9 repelling beads joined by 11 springs

Classical beads a to i move in a plane. Each of the springs ab, bc, cd, ce, cf, de, dg, ef, eh, fg, hi has the energy r²/2, and each of the 36 pairs of beads adds −ln r, r being their distance. Springs can cross. Enclose the lowest energy E₀.

Bounds are rounded outwards (lower ones down, upper ones up), the best c down, and energies in other dimensions up. Unless stated otherwise, gaps come from the printed bounds.

For any w > 0, −ln r ≥ m(w) − wr²/2 with m = (1 + ln w)/2, and equality at w = 1/r². Giving each pair a weight w leaves Σ m(w) plus a quadratic form in the positions, with the matrix Ω = L − L(w), where L is the springs' graph Laplacian and L(w) that of the weights. So Ω ⪰ 0 proves E₀ ≥ Σ m(w).

Equal weights. The degrees are 1, 2, 4, 3, 4, 3, 2, 2, 1, and det(λ − L) = λ(λ − 2)(λ − 3)²(λ² − 6λ + 3)(λ³ − 8λ² + 15λ − 4). Its lowest nonzero root, 0.31867, must cover the eigenvalue 9w of L(w), so w = 0.0354 (rounded down) and E₀ ≥ −42.14.

Paths. There are 11, 11, 9, 4, 1 pairs at graph distances D = 1, 2, 3, 4, 5. Try w = c/D². By Cauchy–Schwarz a pair's r² is at most D times the sum of r² along a shortest path, so it loads each spring there by c/D, shared equally among such paths. The loads, divided by c, are
bc eh: 1 + 4/2 + 5/3 + 3/4 + 1/5 = 5.6167
ce: 1 + 2/2 + 3/3 + 2/4 + 1/5 = 3.7
ab hi: 1 + 1/2 + 3/3 + 2/4 + 1/5 = 3.2
cd cf de ef: 1 + (11/6)/2 + (3/2)/3 + (1/2)/4 = 2.5417
dg fg: 1 + (4/3)/2 + 1/3 + 1/4 = 2.25
Loads up to 1 keep Ω ⪰ 0, so c ≈ 0.1780. The unrounded c gives m ≈ −0.3629, −1.0560, −1.4615, −1.7492, −1.9723 and E₀ ≥ −37.74. Testing Ω directly allows c = 0.2468, for −31.86.

Free weights. E is convex in the Gram matrix of the beads, so its minimum in 8 dimensions is easy to find, and its unrounded distances give the best w, here rounded down.
pairs | D | r | w | m | r in 2D
ab hi | 1 | 1.694 | 0.348 | −0.0278 | 1.69
bc eh | 1 | 2.641 | 0.143 | −0.4725 | 2.64
cd cf de ef | 1 | 1.474 | 0.46 | 0.1117 | 1.19–1.77
ce | 1 | 1.921 | 0.27 | −0.1547 | 1.85
dg fg | 1 | 1.402 | 0.509 | 0.1623 | 1.38
ac ei | 2 | 4.335 | 0.0532 | −0.9668 | 4.34
bd bf dh fh | 2 | 3.957 | 0.0638 | −0.8760 | 3.59–4.38
be ch | 2 | 4.489 | 0.0496 | −1.0019 | 4.40
cg eg | 2 | 2.408 | 0.172 | −0.3801 | 2.57
df | 2 | 1.204 | 0.689 | 0.3137 | 0.93
ad af di fi | 3 | 5.624 | 0.0316 | −1.2273 | 5.25–6.06
ae ci | 3 | 6.170 | 0.0262 | −1.3210 | 6.08
bg gh | 3 | 4.654 | 0.0461 | −1.0385 | 4.80
bh | 3 | 6.857 | 0.0212 | −1.4269 | 6.70
ag gi | 4 | 6.254 | 0.0255 | −1.3345 | 6.39
ah bi | 4 | 8.467 | 0.0139 | −1.6379 | 8.29
ai | 5 | 10.037 | 0.00992 | −1.8066 | 9.83
Ω has the diagonal 0.46, 1.251, 2.366, 0.691, 2.366, 0.691, 0.495, 1.251, 0.46, and exact elimination finds only the positive pivots 0.460, 0.327, 0.489, 0.488, 0.208, 0.004, 0.004, 0.01. So E₀ ≥ −27.08. Weights of 14 digits (<0.01 s) give −27.06, and with the best of 150 descents in 2D,
−27.06 ≤ E₀ ≤ −26.75.

Relative to the spring energy, which the virial theorem fixes at 18, the gap is 86% with equal weights, 61% with paths, 28% with the best c and 1.7% with free weights. The relaxed optimum spans 3 dimensions (numerically), with Σx² = 75.7, 13.0, 0.725 along its principal axes. The trial has Σx² = 72.9, 15.9. Of the gap, from unrounded values, 2.7% is the quadratic form Ω, and the tangents lose 97.3%, led by the rows of cd (52.9%), df (18.7%) and bd (13.2%). The best energies found in 1D (−18.64) and in 3D (−27.05) obey the same bound.